Bazley's bounds for two particles on a sphere around a magnetic monopole, with Lorentzian repulsion

Two charged particles on a sphere that is pierced evenly by one flux quantum have H = ½(π₁² + π₂²) + V, with V = 20/(0.25 + r²) along the chord r, for unit radius. The π are kinetic momenta, every Landau level is kept, and there is no Zeeman term. E is the lowest level with total angular momentum 0, whose states are spatially antisymmetric.

Bounds are rounded outwards (lower ones down, upper ones up). Gaps come from the printed numbers.

Write the state as f(r) times the free state in the lowest Landau level. On f, H = 1/2 + K + V, and means ⟨…⟩ have the weight r³ on [0, 2]. Here Krᵏ = ¼k(k + 4) rᵏ − k(k + 2) rᵏ⁻², so Kr² = −8 + 3r² and Kr⁴ = −24r² + 8r⁴. ⟨Krᵏ⟩ = 0 gives ⟨r²⟩ = 8/3, ⟨r⁴⟩ = 8, ⟨r⁶⟩ = 128/5, ⟨r⁸⟩ = 256/3 and ⟨r¹⁰⟩ = 2048/7.

K has eigenfunctions f₀ = 1, f₁ = 1 − (3/8)r² and f₂ = 1 − r² + (5/24)r⁴, at 0, 3 and 8, and ⟨f₁²⟩ = ⟨1 − (3/4)r² + (9/64)r⁴⟩ = 1 − 2 + 9/8 = 1/8 and ⟨f₂²⟩ = ⟨1 − 2r² + (17/12)r⁴ − (5/12)r⁶ + (25/576)r⁸⟩ = 1 − 16/3 + 34/3 − 32/3 + 100/27 = 1/27. If P projects on the first n, Schwarz's inequality gives Bazley's V ≥ P(PV⁻¹P)⁻¹P. K plus this smaller operator is an n × n matrix with all other levels untouched, so its levels are lower bounds. V⁻¹ = (0.25 + r²)/20 needs
⟨f₀|0.25 + r²|f₀⟩ = ⟨1/4 + r²⟩ = 1/4 + 8/3 = 35/12
⟨f₀|0.25 + r²|f₁⟩ = ⟨1/4 + (29/32)r² − (3/8)r⁴⟩ = 1/4 + 29/12 − 3 = −1/3
⟨f₁|0.25 + r²|f₁⟩ = ⟨1/4 + (13/16)r² − (183/256)r⁴ + (9/64)r⁶⟩ = 1/4 + 13/6 − 183/32 + 18/5 = 143/480
⟨f₀|0.25 + r²|f₂⟩ = ⟨1/4 + (3/4)r² − (91/96)r⁴ + (5/24)r⁶⟩ = 1/4 + 2 − 91/12 + 16/3 = 0
⟨f₁|0.25 + r²|f₂⟩ = ⟨1/4 + (21/32)r² − (59/48)r⁴ + (433/768)r⁶ − (5/64)r⁸⟩ = 1/4 + 7/4 − 59/6 + 433/30 − 20/3 = −1/15
⟨f₂|0.25 + r²|f₂⟩ = ⟨1/4 + (1/2)r² − (79/48)r⁴ + (21/16)r⁶ − (935/2304)r⁸ + (25/576)r¹⁰⟩ = 323/3780.
Normalized, V⁻¹ ≈ [[0.1458, −0.04714, 0], [−0.04714, 0.1192, −0.04899], [0, −0.04899, 0.1154]], which is inverted before rounding.
n = 1 gives the level 20/(35/12) ≈ 6.857, but f₁ stays at 3, so only E − 1/2 ≥ 3.
For n = 2, inverting and adding K gives [[7.86254, 3.11030], [3.11030, 12.62199]], with lowest eigenvalue 10.242265 − √(2.379725² + 3.11030²) ≈ 6.326 < 8, so E − 1/2 ≥ 6.326.
For n = 3, inverting and adding K gives [[8.1142, 3.8888, 1.6515], [3.8888, 15.0303, 5.1090], [1.6515, 5.1090, 18.8384]], with lowest eigenvalue 6.333 < 15, so E − 1/2 ≥ 6.333.

Rayleigh–Ritz in the same functions gives upper bounds. Here are the bounds on E − 1/2, with gaps relative to V's shift of this level, about 6.33.
n | lower | upper | gap
1 | 3.000 | 8.230 | 83%
2 | 6.326 | 6.382 | 0.88%
4 | 6.333326 | 6.333343 | 0.00027%
8 | 6.333334730 | 6.333334741 | 1.7×10⁻⁷%
16 | 6.33333473817 | 6.33333473818 | 1.6×10⁻¹⁰%
Altogether 6.83333473817 ≤ E ≤ 6.83333473818.